Casimir bounds for Cr₁₂Mn₂ as a hexacapped hexagonal bipyramid

Sites 1…12 are Cr³⁺ (s = 3/2); sites 13, 14 are Mn²⁺ (s = 5/2). H = Σ J Sᵢ·Sⱼ over 36 bonds (model values, cm⁻¹):
J = 10 on 1–2, 1–6, 2–3, 2–7, 2–8, 3–4, 4–5, 4–9, 4–10, 5–6, 6–11, 6–12
J = 4 on 1–7, 1–12, 1–13, 1–14, 2–13, 2–14, 3–8, 3–9, 3–13, 3–14, 4–13, 4–14, 5–10, 5–11, 5–13, 5–14, 6–13, 6–14, 7–13, 8–14, 9–13, 10–14, 11–13, 12–14
Bound E₀, the lowest of its 6.0×10⁸ energies, by splitting H into solvable pieces.

Bounds, including those in the coupled state's steps, are rounded outwards (lower ones down, upper ones up). Gaps, the slack and its shares come from the printed numbers.

If H is a sum of pieces, E₀ is at least the sum of their lowest eigenvalues. S(A) sums the spins on the sites A, so S(A)² = Σ s(s+1) + 2Σ Sᵢ·Sⱼ. Two such spins of sizes a and b, coupled to c (written a ⊗ b → c), have S(A)·S(B) = [c(c+1) − a(a+1) − b(b+1)]/2. Images are under the 6 symmetries generated by (1 3)(4 6)(7 8)(9 12)(10 11)(13 14) and (1 3 5)(2 4 6)(7 9 11)(8 10 12).

Minimizing each bond, E₀ ≥ −12×10×(3/2)×(3/2 + 1) − 6×4×(3/2)×(3/2 + 1) − 18×4×(3/2)×(5/2 + 1) = −918. That would need S₁₃·S(1…7,9,11) = −9×5.25 = −47.25, below its minimum −36.25.

A star is a site with some of its neighbours. A linear program shares the couplings among stars:
  2 S₁·S(2,6,7,12,13,14) ≥ −2×(3/2)×(11 + 1) = −36; likewise S₃·S(2,4,8,9,13,14) and S₅·S(4,6,10,11,13,14)
  2 S₁₃·S(1,3,5,7,9,11) ≥ −2×(5/2)×(9 + 1) = −50; likewise S₁₄·S(1,3,5,8,10,12)
  4 S₂·S(1,3,7,8,13) ≥ −4×(3/2)×(17/2 + 1) = −57 [6 images]
  2 S₇·S(1,2,13) ≥ −2×(3/2)×(11/2 + 1) = −19.5 [6 images]
Pairs in several pieces get their full J: 2×4 + 2 = 10 on 1–2, 2–7; 2×2 = 4 on 1–7, 1–13, 7–13 (and pairs equivalent by symmetry). So E₀ ≥ −3×36 − 2×50 − 6×57 − 6×19.5 = −667. No weights do better: ⟨Sᵢ·Sⱼ⟩ = −8/3 on 1–2; −31/12 on 1–7, 2–7; −3.75 on 1–13, 2–13; −55/12 on 7–13 (and images) obeys all such inequalities at this energy. But it makes S(1,2,7,13)² = 20 + 2×(−8/3 − 2×31/12 − 2×3.75 − 55/12) = −119/6, below its minimum 0.

Adding triangles and tetrahedra:
  6 S₂·S(1,3,7,8) ≥ −6×(3/2)×(6 + 1) = −63; likewise S₄·S(3,5,9,10) and S₆·S(1,5,11,12)
  2 S(1,2,7,13)² ≥ 0 [6 images]
Pairs in several pieces get their full J: 6 + 4 = 10 on 1–2, 2–7 (and pairs equivalent by symmetry). Subtract the squares' s(s+1) terms, 36×3.75 + 12×8.75 = 240. So E₀ ≥ −3×63 − 240 = −429. Bicliques such as S(13,14)·S(1…6) gain nothing.

S(A)², S(B)² and S(A)·S(B) commute, so mixed pieces are solvable too, bonded or not:
  (18/7) S₂·S(1,3,7,8,13) + (3/7) S(1,3,7,8,13)² is least at 3/2 ⊗ 9/2 → 3: (18/7)×(−33/4) + (3/7)×(99/4) = −297/28 [6 images]
  (20/7) S₂·S(1,3,7,8) + (5/14) S(1,3,7,8)² is least at 3/2 ⊗ 6 → 9/2: (20/7)×(−21/2) + (5/14)×42 = −15 [3 images]
  −(6/7) S₇·S(1,3,8,14) + (3/14) S(1,3,8,14)² is least at 3/2 ⊗ 3 → 9/2: −(6/7)×(9/2) + (3/14)×12 = −9/7 [6 images]
  (10/7) S₁₃·S(1,2,7) + S(1,2,7)² is least at 5/2 ⊗ 5/2 → 0: (10/7)×(−35/4) + (35/4) = −15/4 [6 images]
  −(23/7) S₁·S₃ ≥ −(23/7)×(3/2)×(3/2) = −207/28; likewise S₁·S₅ and S₃·S₅
  −2 S₁·S₈ ≥ −2×(3/2)×(3/2) = −9/2; likewise S₁·S₁₁, S₃·S₇, S₃·S₁₀, S₅·S₉ and S₅·S₁₂
  −(5/7) S₇·S₈ ≥ −(5/7)×(3/2)×(3/2) = −45/28; likewise S₉·S₁₀ and S₁₁·S₁₂
  (9/7) S₇·S₁₃ ≥ −(9/7)×(3/2)×(5/2 + 1) = −27/4; likewise S₈·S₁₄, S₉·S₁₃, S₁₀·S₁₄, S₁₁·S₁₃ and S₁₂·S₁₄
Pairs in several pieces get their full J: 20/7 + 2×18/7 + 2 = 10 on 1–2, 2–7; 2×6/7 + 5/7 + 2×3/7 − 23/7 = 0 on 1–3; 2 + 2×6/7 + 5/7 + 3/7 − 6/7 = 4 on 1–7; 2×6/7 + 5/7 + 3/7 − 6/7 − 2 = 0 on 1–8; 10/7 + 2×6/7 + 2×3/7 = 4 on 1–13; 18/7 + 10/7 = 4 on 2–13; 2×6/7 + 5/7 − 5/7 − 2×6/7 = 0 on 7–8; 10/7 + 9/7 + 6/7 + 3/7 = 4 on 7–13; 6/7 − 6/7 = 0 on 7–14 (and pairs equivalent by symmetry). Subtract the squares' s(s+1) terms, (255/7)×(15/4) + (27/7)×(35/4) = 2385/14. So E₀ ≥ −6×297/28 − 3×15 − 6×9/7 − 6×15/4 − 3×207/28 − 6×9/2 − 3×45/28 − 6×27/4 − 2385/14 = −2826/7.

Any state's mean energy bounds E₀ from above. A collinear state with 2, 4, 6, 13, 14 down frustrates 1–7, 1–12, 2–13, 2–14, 3–8, 3–9, 4–13, 4–14, 5–10, 5–11, 6–13, 6–14 and gives −12×22.5 − 12×15 + 6×9 + 6×15 = −306. In a coupled state Sᵢ acts as gᵢS(A) (projection theorem), with g = 1 at first. Joining A to B adds the energy K times the product S(A)·S(B), where K = Σ J gᵢgⱼ over the bonds between them:
  Align S(1,3,7,8) to 6: g = 1/4, inner bonds 2×4×2.25 = 18.
  Align S(4,13) to 4: g = 3/8 for s = 3/2 and 5/8 for s = 5/2, inner bonds 4×3.75 = 15.
  Align S(5,11,12) to 9/2: g = 1/3, inner bonds 4×2.25 = 9.
  S(5,11,12) with S₆, 9/2 ⊗ 3/2 → 3: product (12 − 24.75 − 3.75)/2 = −8.25, K = 3×10×(1/3) = 10, energy −82.5; g scales by (24.75 − 8.25)/12 = 11/8 and −3/8.
  S(1,3,7,8) with S₂, 6 ⊗ 3/2 → 9/2: product (24.75 − 42 − 3.75)/2 = −10.5, K = 4×10×(1/4) = 10, energy −105; g scales by (42 − 10.5)/24.75 = 14/11 and −3/11.
  S(5,6,11,12) with S₁₀, 3 ⊗ 3/2 → 9/2: product (24.75 − 12 − 3.75)/2 = 4.5, K = 4×(11/24) = 11/6, energy 8.25; g scales by (12 + 4.5)/24.75 = 2/3 and 1/3.
  S(1,2,3,7,8) with S(5,6,10,11,12), 9/2 ⊗ 9/2 → 9: product (90 − 24.75 − 24.75)/2 = 20.25, K = 10×(−1/4)×(7/22) + 4×(11/36)×(7/22) = −161/396, energy −1449/176; g scales by 1/2 and 1/2.
  S(1,2,3,5,6,7,8,10,11,12) with S₁₄, 9 ⊗ 5/2 → 13/2: product (48.75 − 90 − 8.75)/2 = −25, K = 3×4×(7/44) + 4×(−3/22) + 2×4×(11/72) + 4×(−1/8) + 4×(1/6) = 545/198, energy < −68.813; g scales by (90 − 25)/48.75 = 4/3 and −1/3.
  S(1,2,3,5,6,7,8,10,11,12,14) with S₉, 13/2 ⊗ 3/2 → 8: product (72 − 48.75 − 3.75)/2 = 9.75, K = 4×(7/33) = 28/33, energy 91/11; g scales by (48.75 + 9.75)/72 = 13/16 and 3/16.
  S(1,2,3,5…12,14) with S(4,13), 8 ⊗ 4 → 4: product (20 − 72 − 20)/2 = −36, K > 4.12197, energy < −148.390.
So E₀ ≤ 18 + 15 + 9 − 82.5 − 105 + 8.25 − 1449/176 − 68.813 + 91/11 − 148.390 < −354.41, with S = 4.

method | certified E₀ | relative gap to −370.91
36 bonds | ≥ −918.00 | 147%
+ 1370 stars | ≥ −667.00 | 80%
+ 36 triangles and tetrahedra | ≥ −429.00 | 16%
+ 129 bicliques | ≥ −429.00 | 16%
39 pieces as above | ≥ −403.72 | 8.8%
best mixed pieces found on pairs, ≤ 6 connected sites, stars or bicliques (0.6 s) | ≥ −392.03 | 5.7%
SDP, ⟨O†O⟩ ≥ 0 for O linear in the spins (19 moments, <0.1 s) | ≥ −497.48 | 34%
SDP, O quadratic (752 moments, 1 s) | ≥ −372.46 | 0.42%
collinear | ≤ −306.00 | 18%
coupled | ≤ −354.41 | 4.4%
matrix-product state (80 multiplets kept, S = 4, 5 s) | ≤ −370.91 | 0

Uncertified ⟨Sᵢ·Sⱼ⟩, averaged over images, in the matrix-product state (coupled state in brackets): −2.43 (−2.36) on 1–2, 2.10 (2.14) on 1–7, −3.85 (−3.88) on 1–13, −2.68 (−2.62) on 2–7, 3.23 (3.39) on 2–13, −4.14 (−3.96) on 7–13. The last split's slack, −370.91 + 403.72 = 32.81, divides among its pieces by how far their means in that state (from unrounded correlations) exceed their minima:
piece | mean | minimum | share with images
(10/7) S₁₃·S(1,2,7) + S(1,2,7)² | −1.6 | −3.75 | 39%
(9/7) S₇·S₁₃ | −5.32 | −6.75 | 26%
(18/7) S₂·S(1,3,7,8,13) + (3/7) S(1,3,7,8,13)² | −9.86 | −297/28 | 14%
−(6/7) S₇·S(1,3,8,14) + (3/14) S(1,3,8,14)² | −0.77 | −9/7 | 9%
−2 S₁·S₈ | −4.22 | −4.5 | 5%
−(23/7) S₁·S₃ | −6.96 | −207/28 | 4%
(20/7) S₂·S(1,3,7,8) + (5/14) S(1,3,7,8)² | −14.86 | −15 | 1%
−(5/7) S₇·S₈ | −1.48 | −45/28 | 1%
Rounding makes the shares total 99%.